Effective mass along ∇z from the ground state's density, in a body-centred tetragonal lattice with space group I4/mmm

In the infinite continuum, H = −∇² + (∇²√ρ)/√ρ has ground state √ρ, where

ρ = 1 − 0.2 C₁ − 0.5 C₂
C₁ = cos x cos z + cos y cos z
C₂ = cos x cos y cos 2z

The coordinates are the phases of the reciprocal basis vectors, in which ∇² = ∂x² + ∂y² + 0.25∂z². For small k along ∇z the lowest band is φ|k|². Bound φ = m/m*, which is also a mean-field condensate's superfluid fraction at this density.

Bounds are rounded outwards (lower ones down, upper ones up). Percentages come from the printed numbers.

For periodic u, the state √ρ exp(iκ(z + u)) has energy κ²J, where J = ⟨ρ|∇(z + u)|²⟩ is a mean over the cell. The best u is exact to order κ², so φ = min J/0.25. Subdivision and a term-by-term estimate prove 0.1 ≤ ρ ≤ 1.55, so φ ≥ 0.1. By Cauchy–Schwarz, any conserved current also gives a lower bound. A uniform one gives φ ≥ 1/⟨1/ρ⟩ ≥ 0.91, and straight streamlines (Leggett) the mean of each line's harmonic mean, φ ≥ 0.92. At fixed z, ρ averages to 1, so no u(z) improves on φ ≤ 1.

Any u has a residual r = ∇·ρ∇(z + u), and correcting it would lower J by exactly ⟨r (−∇·ρ∇)⁻¹ r⟩. Replacing ρ there by its extremes puts the minimum between J − R/0.1 and J − R/1.55, where R = ⟨r (−∇²)⁻¹ r⟩. These ten waves are needed, with −∇²f = tf:

wave | t | mean square
f₁ = cos x sin z + cos y sin z | 1.25 | 1/2
f₂ = cos x cos y sin 2z | 3 | 1/8
f₃ = sin 2z | 1 | 1/2
f₄ = cos x sin 3z + cos y sin 3z | 3.25 | 1/2
f₅ = sin 4z | 4 | 1/2
f₆ = cos 2x sin 2z + cos 2y sin 2z | 5 | 1/2
f₇ = cos 2x cos y sin z + cos x cos 2y sin z | 5.25 | 1/4
f₈ = cos 2x cos y sin 3z + cos x cos 2y sin 3z | 7.25 | 1/4
f₉ = cos 2x sin 4z + cos 2y sin 4z | 8 | 1/2
f₁₀ = cos 2x cos 2y sin 4z | 12 | 1/8

∇z·∇C₁ = −0.25 f₁ and ∇z·∇C₂ = −0.5 f₂. So u = 0 has r = 0.05 f₁ + 0.25 f₂ and R = 0.05²×(1/2)/1.25 + 0.25²×(1/8)/3 ≈ 0.003604, giving 0.855 ≤ φ ≤ 0.991, which gains nothing from below. Next vary u in f₁ and f₂.

−∇·(C₁∇f₁) = (3/2) f₂ + (1/4) f₃ + (5/8) f₆
−∇·(C₂∇f₁) = (1/16) f₁ + (3/16) f₄ − (7/16) f₇ + (11/16) f₈
−∇·(C₁∇f₂) = (3/8) f₁ + (5/8) f₄ + (7/8) f₇ + (9/8) f₈
−∇·(C₂∇f₂) = (1/4) f₅ + (1/2) f₉ + (3/4) f₁₀

With coefficients c₁ and c₂, J = 0.25 − 0.05 c₁ − 0.0625 c₂ + 0.609375 c₁² − 0.075 c₁c₂ + 0.375 c₂². Near its minimum, u = 0.046 f₁ + 0.088 f₂ has J ≈ 0.24609 and
r = 0.0005375 f₁ − 0.0002 f₂ + 0.0023 f₃ + 0.0153125 f₄ + 0.011 f₅ + 0.00575 f₆ + 0.0053375 f₇ + 0.0356125 f₈ + 0.022 f₉ + 0.033 f₁₀.
Then R ≈ 0.000144 (its largest parts being 30% from f₈, 25% from f₄ and 21% from f₉), so 0.9786 ≤ φ ≤ 0.9840. The best u has the symmetry of ∇z·∇ρ, and all such waves up to a cutoff give:

symmetrized waves in u | J/0.25 ≤ | φ ≥ | φ ≤ | width/(1 − φ) | time
3 with t ≤ 3 | 0.9844 | 0.9786 | 0.9840 | 33% | 14 ms
7 with t ≤ 5.25 | 0.9841 | 0.9801 | 0.9839 | 23% | 1 ms
16 with t ≤ 11 | 0.98367 | 0.98266 | 0.98361 | 5.8% | 9 ms
37 with t ≤ 20 | 0.983530 | 0.983471 | 0.983526 | 0.33% | 4 ms
84 with t ≤ 37.25 | 0.9835183 | 0.9835120 | 0.9835179 | 0.036% | 8 ms
187 with t ≤ 67.25 | 0.98351695 | 0.98351642 | 0.98351692 | 0.0030% | 13 ms
412 with t ≤ 119.25 | 0.98351683 | 0.98351680 | 0.98351683 | 0.00018% | 29 ms

So 1.01675941 ≤ m*/m ≤ 1.01675945. Second order in ρ − 1 gives 1 − 0.003604/0.25, which is provably too high, by about 13% of 1 − φ. Along ∇x, φ lies in [0.9793, 0.9794], so that direction is heavier.

Changing the modulation gives:

ρ | second order | certified φ
1 − 0.1 C₁ − 0.25 C₂ | 0.9964 | [0.9962, 0.9963]
1 + 0.1 C₁ + 0.25 C₂ | 0.9964 | [0.9964, 0.9965]
1 − 0.5 C₂ | 0.9896 | [0.9893, 0.9894]
1 − 0.2 C₁ | 0.9960 | [0.9959, 0.9960]